The equation of state of the Hubbard model on the square lattice of plaquettes

Spin-½ electrons move on an infinite two-dimensional lattice with sites A, B, C and D in each cell. Each cell's bonds, with the far end's cell offset in brackets, are of two types:
  α (in plaquettes): A–B, A–C, B–D, C–D, with t = 1
  β (between plaquettes): B–A(1,0), D–C(1,0), C–A(0,1), D–B(0,1), with t = 0.7
Each site has four bonds.

  H = −Σ_bonds t T_ij + Σ_sites U d_i,

with T_ij = Σ_σ (c†_iσ c_jσ + h.c.), n_i = n_i↑ + n_i↓ and d_i = n_i↑ n_i↓. Here U = 6. Let e(n) be the ground-state energy per site at n electrons per site. What do bounds on it prove about the chemical potential, the charge gap at n = 3/4 and phase separation?

Bounds are rounded outwards (lower ones down, upper ones up), and the lines' intercepts down; a tiny safety margin can shift even round values. Percentages come from the printed numbers.

Lower bounds come from Anderson's argument. In a symmetry-averaged state equivalent terms have equal means, so one cell of H − μ Σ n_i has the same mean as any cluster operator h with the same total coefficient for each type of term. That mean is at least the lowest level of h over all particle numbers. All sites are equivalent. The coefficients are optimized on the sites B00 D00 A10 C10, and then on B01 D01 C10 A11 B11 C11 D11 A12, there with T_ij and S_i·S_j allowed on further pairs (S_i the spin at i), in 7 s a point. Sites are named by position, so B10 is site B of cell (1,0). Upper bounds are from mean-field states or strips in matrix-product states of bond dimension up to 64. The gap between the two is given relative to the energy that the upper bound gains over uncorrelated sites, filled at random so as to minimize just the on-site terms.

At n = 3/4, with sites numbered from 1 as listed, the coefficients on four sites, at μ = 0.58, round to
  h = −4(T_12 + T_34)/2 − 2.8(T_13 + T_24)/2 + 24(d_1 + d_2 + d_3 + d_4)/4 − 2.32(n_1 + n_2 + n_3 + n_4)/4.
With 0, 1, 2, … electrons the lowest levels are about 0.00, −3.98, −7.051, −7.056, −6.55, −2.22, 2.63, 10.54, 19.36. The proved minimum gives e ≥ [−7.0556 + 0.58 × 3]/4 ≥ −1.329.

The table's other lower bounds, including all those on 8 sites, come from separate certificates that are not shown. Unless stated otherwise, what follows uses the better lower bound in each row. Each certificate holds at every density, as a line of slope μ below e(n).
n | lower bound, 4 sites | lower bound, 8 sites | upper bound | uncorrelated sites | gap | the better bound's line
1/4 | −0.851 | −0.798 | −0.616 | 0 | 30% | −0.078 − 2.882n
1/2 | −1.473 | −1.081 | −0.895 | 0 | 21% | −0.769 − 0.625n
3/4 | −1.329 | −1.059 | −0.778 | 0 | 36% | −1.667 + 0.81n
1 | −1.058 | −0.665 | −0.472 | 0 | 41% | −3.665 + 3n
5/4 | 0.171 | 0.441 | 0.722 | 1.500 | 36% | −6.111 + 5.241n
Exactly, e(0) = 0 and e(2) = 6.

Since e is convex, its slopes on either side of n lie between those of any chords to a lower and a higher density. The best chords give:
  n = 1/4: μ ≥ (−0.798 − 0)/0.25 ≥ −3.20 and μ ≤ (−0.895 + 0.798)/0.25 ≤ −0.38
  n = 1/2: μ ≥ (−1.081 + 0.616)/0.25 ≥ −1.86 and μ ≤ (−0.778 + 1.081)/0.25 ≤ 1.22
  n = 3/4: μ ≥ (−1.059 + 0.895)/0.25 ≥ −0.66 and μ ≤ (−0.472 + 1.059)/0.25 ≤ 2.35
  n = 1: μ ≥ (−0.665 + 0.895)/0.5 ≥ 0.46 and μ ≤ (0.722 + 0.665)/0.25 ≤ 5.55
  n = 5/4: μ ≥ (0.441 + 0.472)/0.25 ≥ 3.65 and μ ≤ (6 − 0.441)/0.75 ≤ 7.42
The charge gap at n = 3/4, the jump of the slope, is at most 2.35 + 0.66 = 3.01. Chords cannot show that it is positive.

If two densities coexist, e is linear between them. That rules out these pairs, and any that enclose them:
  0 and 1/2: mixed with weights 1/2 and 1/2, they have energy at least −0.541, but e(1/4) ≤ −0.616;
  1/4 and 1: mixed with weights 2/3 and 1/3, they have energy at least −0.754, but e(1/2) ≤ −0.895;
  3/4 and 5/4: mixed with weights 1/2 and 1/2, they have energy at least −0.309, but e(1) ≤ −0.472;
  1 and 2: mixed with weights 3/4 and 1/4, they have energy at least 1.001, but e(5/4) ≤ 0.722.

At a given μ the density minimizes e − μn. A line a + sn and a trial value Φ of e − μn then require a + (s − μ)n ≤ Φ.
  At μ = −1.5 the state with n = 1/4 reaches −0.241, so n ≥ (−0.241 + 0.078)/(−2.882 + 1.5) ≥ 0.11 and n ≤ (−0.241 + 0.769)/(−0.625 + 1.5) ≤ 0.61.
  At μ = 0.5 the state with n = 3/4 reaches −1.153, so n ≥ (−1.153 + 0.769)/(−0.625 − 0.5) ≥ 0.34 and n ≤ (−1.153 + 3.665)/(3 − 0.5) ≤ 1.01.
  At μ = 2 the state with n = 1 reaches −2.472, so n ≥ (−2.472 + 1.667)/(0.81 − 2) ≥ 0.67 and n ≤ (−2.472 + 6.111)/(5.241 − 2) ≤ 1.13.
  At μ = 3.5 the state with n = 1 reaches −3.972, so n ≥ (−3.972 + 1.667)/(0.81 − 3.5) ≥ 0.85 and n ≤ (−3.972 + 6.111)/(5.241 − 3.5) ≤ 1.23.